Testing the largest local energy for a Morse-like well

(a) A particle on the line has H = −d²/dx² + V with V = 2e^(−4x) − 4e^(−2x) − 2e^(−x) (ħ²/2m = 1). E₀ is its lowest energy. Put y = e^(−x) > 0, so that y′ = −y and V = 2y⁴ − 4y² − 2y. Let φ > 0 have −φ′/φ = W, where W = 3y² − 3y − 3/2. Prove or refute the claim E₀ ≤ sup Hφ/φ.
(b) As in (a), with V = 2e^(−4x) − 4e^(−2x) − 6e^(−x) (which becomes 2y⁴ − 4y² − 6y) and W = −4y² − 2y − 3.
(c) As in (a), with V = 2e^(−4x) − 4e^(−2x) − 10e^(−x) (which becomes 2y⁴ − 4y² − 10y) and W = 2y² + 3y/2 − 4.

Bounds are rounded outwards (lower ones down, upper ones up). Gaps and percentages come from the rounded numbers as printed.

(a) The local energy is U = Hφ/φ = V + W′ − W². Here
  W′ = 3y − 6y² and W² = 9y⁴ − 18y³ + 9y + 9/4
  U = −7y⁴ + 18y³ − 10y² − 8y − 9/4
  −9/4 − U = 7y⁴ − 18y³ + 10y² + 8y = y(y − 3/2)²(7y + 3) + 13y²/4 + 5y/4 ≥ 0
so sup U ≤ −9/4 = −2.25. That would bound E₀ if φ were a trial state, but it is not normalizable.

The other half of Barta's inequality, E₀ ≥ inf U, holds for any other W too, and needs no decay. With W = by² + a, U = (2 − b²)y⁴ − (2ab + 2b + 4)y² − 2y − a², and inf U is largest near a = 0.866 and b = −1.41. For W = 4/5 − 7y²/5,
  W′ = 14y²/5 and W² = 49y⁴/25 − 56y²/25 + 16/25
  U = y⁴/25 + 26y²/25 − 2y − 16/25
  U + 41/25 = y⁴/25 + 26y²/25 − 2y + 1 = (y − 1)² + y⁴/25 + y²/25 ≥ 0
so E₀ ≥ −41/25 = −1.64. That exceeds −9/4, so the claim is false.

Upper bound. Take ψ = χ = y² e^(−3y), so that ψ′/χ = 3y − 2. Averaging over the normalized χ², ⟨yⁿ⁺¹⟩/⟨yⁿ⟩ = (n + 4)/6, so ⟨y⟩ = 2/3, ⟨y²⟩ = 5/9 and ⟨y⁴⟩ = 35/54. Then
  kinetic = ⟨9y² − 12y + 4⟩ = 5 − 8 + 4 = 1
  potential = ⟨2y⁴ − 4y² − 2y⟩ = 35/27 − 20/9 − 4/3 = −61/27
and E₀ ≤ 1 − 61/27 = −34/27 < −1.259.

So −1.640 ≤ E₀ ≤ −1.259, a gap of 28% of the binding energy. Numerically (uncertified) E₀ ≈ −1.3422. On the same scale the lower bound misses it by 22%, and the upper by 6.2%.

(b) Here
  W′ = 8y² + 2y and W² = 16y⁴ + 16y³ + 28y² + 12y + 9
  U = −14y⁴ − 16y³ − 24y² − 16y − 9
  −9 − U = 14y⁴ + 16y³ + 24y² + 16y ≥ 0
so sup U ≤ −9. That would bound E₀ if φ were a trial state, but it is not normalizable.

With W = ay², U = (2 − a²)y⁴ − (2a + 4)y² − 6y, and inf U is largest near a = −0.628. For W = −y²/2,
  W′ = y² and W² = y⁴/4
  U = 7y⁴/4 − 3y² − 6y
  U + 127/16 = 7y⁴/4 − 3y² − 6y + 127/16 = (7/4)(y² − 3/2)² + (9/4)(y − 4/3)² ≥ 0
so E₀ ≥ −127/16 > −7.94. That exceeds −9, so the claim is false.

Upper bound. Take ψ = χ = y⁴ e^(−4y), so that ψ′/χ = 4y − 4. Averaging over the normalized χ², ⟨yⁿ⁺¹⟩/⟨yⁿ⟩ = (n + 8)/8, so ⟨y⟩ = 1, ⟨y²⟩ = 9/8 and ⟨y⁴⟩ = 495/256. Then
  kinetic = ⟨16y² − 32y + 16⟩ = 18 − 32 + 16 = 2
  potential = ⟨2y⁴ − 4y² − 6y⟩ = 495/128 − 9/2 − 6 = −849/128
and E₀ ≤ 2 − 849/128 = −593/128 < −4.63.

So −7.94 ≤ E₀ ≤ −4.63, a gap of 80% of the zero-point energy (4.15). Numerically (uncertified) E₀ ≈ −4.722. On the same scale the lower bound misses it by 78%, and the upper by 2.2%.

(c) Here
  W′ = −4y² − 3y/2 and W² = 4y⁴ + 6y³ − 55y²/4 − 12y + 16
  U = −2y⁴ − 6y³ + 23y²/4 + y/2 − 16
  −151/10 − U = 2y⁴ + 6y³ − 23y²/4 − y/2 + 9/10 = y(y − 1/2)²(2y + 8) + (7/4)(y − 5/7)² + 1/140 ≥ 0
so sup U ≤ −151/10 = −15.1. That would bound E₀ if φ were a trial state, but it is not normalizable.

With W = ay², U = (2 − a²)y⁴ − (2a + 4)y² − 10y, and inf U is largest near a = −0.525. For W = −y²/2,
  W′ = y² and W² = y⁴/4
  U = 7y⁴/4 − 3y² − 10y
  U + 53/4 = 7y⁴/4 − 3y² − 10y + 53/4 = y(y − 4/3)²(7y/4 + 14/3) + (19/3)(y − 13/9)² + 35/972 ≥ 0
so E₀ ≥ −53/4 = −13.25. That exceeds −151/10, so the claim is false.

Upper bound. Take ψ = χ = y^(9/2) e^(−4y), so that ψ′/χ = 4y − 9/2. Averaging over the normalized χ², ⟨yⁿ⁺¹⟩/⟨yⁿ⟩ = (n + 9)/8, so ⟨y⟩ = 9/8, ⟨y²⟩ = 45/32 and ⟨y⁴⟩ = 1485/512. Then
  kinetic = ⟨16y² − 36y + 81/4⟩ = 45/2 − 81/2 + 81/4 = 9/4
  potential = ⟨2y⁴ − 4y² − 10y⟩ = 1485/256 − 45/8 − 45/4 = −2835/256
and E₀ ≤ 9/4 − 2835/256 = −2259/256 < −8.82.

So −13.25 ≤ E₀ ≤ −8.82, a gap of 84% of the zero-point energy (5.27). Numerically (uncertified) E₀ ≈ −8.894. On the same scale the lower bound misses it by 83%, and the upper by 1.4%.